A Delsarte–Yudin test of an eigenspace embedding of the point graph of a generalized quadrangle of order (3, 5) with all antipodes as a ground state of exp(−2r)/r on S¹⁷

N = 128 classical particles lie on the unit sphere in ℝ¹⁸, and r is the chord between two. The energy E sums exp(−2r)/r over all 8128 pairs, and E₀ is its minimum. The candidate is the vertices of the point graph of a generalized quadrangle of order (3, 5), which is distance-regular with intersection array {18, 15; 1, 6}, projected on the eigenspace −6 of its adjacency matrix and normalized, together with their negatives.

Bounds are rounded outwards (lower ones down, upper ones up). Unlike other decimals, differences from a bound (also as percentages) use its printed value.

A vertex has 18, 45 others at graph distances 1, 2. The eigenvalue equation for the inner products t_i at distance i reads 18t₁ = −6, 1 + 2t₁ + 15t₂ = −6t₁, so they are −1/3, 1/9. Their squares sum to 32/9 over all vertices, which confirms the dimension 64/(32/9) = 18. The negatives repeat each count with the opposite sign.

Write exp(−2r)/r as f(t), with t = x·y = 1 − r²/2. The zonal polynomials of S¹⁷ are P₁ = t, P₂ = (18t² − 1)/17, P₃ = (20t³ − 3t)/17, P₄ = (440t⁴ − 120t² + 3)/323, … Decimals are calculated from unrounded values, and then rounded.
t | partners n | f | P₂ | P₃ | P₄
−1 | 1 | 0.00915782 | 1 | −1 | 1
−1/3 | 18 | 0.0233677 | 1/17 | 7/459 | −397/26163
−1/9 | 45 | 0.0340244 | −7/153 | 223/12393 | 10403/2119203
1/9 | 45 | 0.0521126 | −7/153 | −223/12393 | 10403/2119203
1/3 | 18 | 0.0860143 | 1/17 | −7/459 | −397/26163
So E/N = ½ Σ n f = 2.9271. The candidate's structure factors S_k = 1 + Σ n P_k are S₁ = 0, S₂ = 0, S₃ = 0, S₄ = 446336/235467, so it's a 3-design. Any configuration's S_k are sums of squares, and for h = Σ c_k P_k,
2E/N = 128c₀ − h(1) + Σ n (f − h) + Σ_(k≥1) c_k S_k.
A bound needs h ≤ f and c₁, c₂, … ≥ 0.

In an ideal 3-design, the 127 partners would have Σt = −1, Σt² = 55/9, Σt³ = −1. Gauss quadrature puts them at the roots of 981t² + 153t − 46, that is at −0.3081, 0.1522, with weights 44.16, 82.84. Let h touch f nearby. The divided differences of f at −2/7, −2/7, 1/7, 1/7 are
order 0: 0.025239, 0.025239, 0.0556812, 0.0556812
order 1: 0.0412937, 0.0710318, 0.117535
order 2: 0.069389, 0.108508
order 3: 0.091277
Newton's products expand as
t + 2/7 = 2/7 + P₁
(t + 2/7)² = 121/882 + (4/7) P₁ + (17/18) P₂
(t + 2/7)²(t − 1/7) = 25/2058 + (3/20) P₁ + (17/42) P₂ + (17/20) P₃
So h = 0.0476653 + 0.0946361 P₁ + 0.102479 P₂ + 0.0775855 P₃. The slack f − h = (t + 2/7)²(t − 1/7)² f⁽⁴⁾(ξ)/24 is nonnegative, like every derivative of f. Hence E₀/N ≥ (128c₀ − h(1))/2 ≈ (128 × 0.0476653 − 0.322366)/2, and
2.8893 ≤ E₀/N ≤ 2.9271.

These bounds differ by 0.0378, which is 23% of the 0.166 saved over random positions. Of the slack, 41.4% comes from t = −1, 0.9% from t = −1/3, 9.9% from t = −1/9, 1.0% from t = 1/9 and 46.8% from t = 1/3. The candidate is not a ground state: numerical descent reaches a verified E/N ≤ 2.8965, which is below the candidate's E/N by 0.0306, or 81% of the gap. So 2.8893 ≤ E₀/N ≤ 2.8965.

Lower degrees give 2.61 (degree 1, contacts at −0.008) and 2.76 (degree 2, contacts at −1, 0.041).